Necessary and sufficient conditions for the well e^(−r²) + 4e^(−4r²) to bind in two dimensions

In the continuum in two dimensions, H = −∇² − g v(r) (ħ = 1, mass ½), with v(r) = e^(−r²) + 4e^(−4r²). For angular momenta m = 1, 2, 3, 4, 6, 7 and 8, bound the coupling at which the first bound state appears.

Bounds and their coefficients are rounded outwards (lower bounds down, sufficient couplings up). The table of lower bounds and the errors come from the printed numbers.

With t = ln r and λ = m, a sector binds exactly when some w(t), which stands for the radial function, has ∫(w′² + λ²w²) dt < g∫q w² dt, where q = r²v. Hölder's inequality and the sharp Sobolev inequality on the line then require g^p I(p) ≥ C(2λ)^(2p−1), with I(p) = ∫q^p dt and C = p^p Γ(p)²/((p − 1)^(p−1) Γ(2p)) (Glaser–Martin–Grosse–Thirring). p = 1 is Bargmann's condition.

I(1) = ∫ r(e^(−r²) + 4e^(−4r²)) dr = 1, so g ≥ 2λ
I(5/4) = ∫ r^(3/2) (e^(−r²) + 4e^(−4r²))^(5/4) dr ≈ 0.779146, so g ≥ 3.1482λ^(6/5)
I(3/2) = ∫ r²(e^(−r²) + 4e^(−4r²))^(3/2) dr ≈ 0.620596, so g ≥ 3.5100λ^(4/3)
I(2) = ∫ r³(e^(−r²) + 4e^(−4r²))² dr = 0.41, so g ≥ 3.6066λ^(3/2)
I(3) = ∫ r⁵(e^(−r²) + 4e^(−4r²))³ dr = 95/486 ≈ 0.195473, so g ≥ 3.3272λ^(5/3)
I(4) = ∫ r⁷(e^(−r²) + 4e^(−4r²))⁴ dr = 543766442019/5485996880000 ≈ 0.0991190, so g ≥ 3.0580λ^(7/4)
I(6) = ∫ r¹¹(e^(−r²) + 4e^(−4r²))⁶ dr = 7758134017577/277882232040000 ≈ 0.0279188, so g ≥ 2.7088λ^(11/6)
p → ∞ is Hardy's bound. q peaks at r ≈ 0.608, where dq/dr = (2r − 2r³)e^(−r²) + (8r − 32r³)e^(−4r²) vanishes, and q ≤ 0.59248 gives g ≥ 1.6878λ².

The resulting lower bounds on g are:
m | p = 1 | 5/4 | 3/2 | 2 | 3 | 4 | 6 | ∞
1 | 2.00 | 3.14 | 3.51 | 3.606 | 3.32 | 3.05 | 2.70 | 1.68
2 | 4.00 | 7.23 | 8.84 | 10.20 | 10.563 | 10.28 | 9.65 | 6.75
3 | 6.00 | 11.7 | 15.1 | 18.7 | 20.76 | 20.912 | 20.30 | 15.1
4 | 8.00 | 16.6 | 22.2 | 28.8 | 33.5 | 34.59 | 34.39 | 27.0
6 | 12.0 | 27.0 | 38.2 | 53.0 | 65.9 | 70.3 | 72.341 | 60.7
7 | 14.0 | 32.5 | 47.0 | 66.7 | 85.2 | 92.1 | 95.96 | 82.7
8 | 16.0 | 38.1 | 56.1 | 81.6 | 106 | 116.3 | 122.58 | 108

Any trial w gives a sufficient coupling, the left side's integral over the right's. Calogero's has a kink at r = R, and the Sobolev optimizers are smooth.
m = 1: min(r/R, R/r) with R = 0.6 gives 2/0.435725, or 4.60. sech(ln(r/0.59)) gives (8/3)/0.732155, or 3.643.
m = 2: min(r/R, R/r)² with R = 0.61 gives 4/0.26350, or 15.2. sech²(ln(r/0.6)) gives (32/5)/0.602597, or 10.621.
m = 3: min(r/R, R/r)³ with R = 0.61 gives 6/0.18581, or 32.3. sech³(ln(r/0.61)) gives (384/35)/0.522905, or 20.982.
m = 4: min(r/R, R/r)⁴ with R = 0.61 gives 8/0.14271, or 56.1. sech³(4 ln(r/0.61)/3) gives (512/35)/0.420700, or 34.772.
m = 6: min(r/R, R/r)⁶ with R = 0.61 gives 12/0.096997, or 123.8. sech⁵(6 ln(r/0.61)/5) gives (2048/77)/0.367417, or 72.391.
m = 7: min(r/R, R/r)⁷ with R = 0.61 gives 14/0.083513, or 167.7. sech⁵(7 ln(r/0.61)/5) gives (1024/33)/0.321490, or 96.53.
m = 8: min(r/R, R/r)⁸ with R = 0.61 gives 16/0.073293, or 219. sech⁸(ln(r/0.61)) gives (524288/12155)/0.348780, or 123.670.

A validated node count gives the true thresholds, and relative errors are measured from the middle of its interval. The table has them for the better upper bound and for the best finite p above. Its last columns share out the latter's loss, unless that is negligible, between the two inequalities, in the true state (uncertified).
m | between | upper bound's error | p | its error | Hölder's share | Sobolev's
1 | 3.6321 and 3.6322 | 0.30% | 2 | 0.72% | 76% | 24%
2 | 10.5998 and 10.5999 | 0.20% | 3 | 0.35% | 68% | 32%
3 | 20.9530 and 20.9531 | 0.14% | 4 | 0.20% | 62% | 38%
4 | 34.7011 and 34.7012 | 0.20% | 4 | 0.32% | 59% | 41%
6 | 72.3713 and 72.3714 | 0.027% | 6 | 0.042% | 62% | 38%
7 | 96.285 and 96.286 | 0.25% | 6 | 0.34% | 56% | 44%
8 | 123.5822 and 123.5823 | 0.071% | 6 | 0.81% | 55% | 45%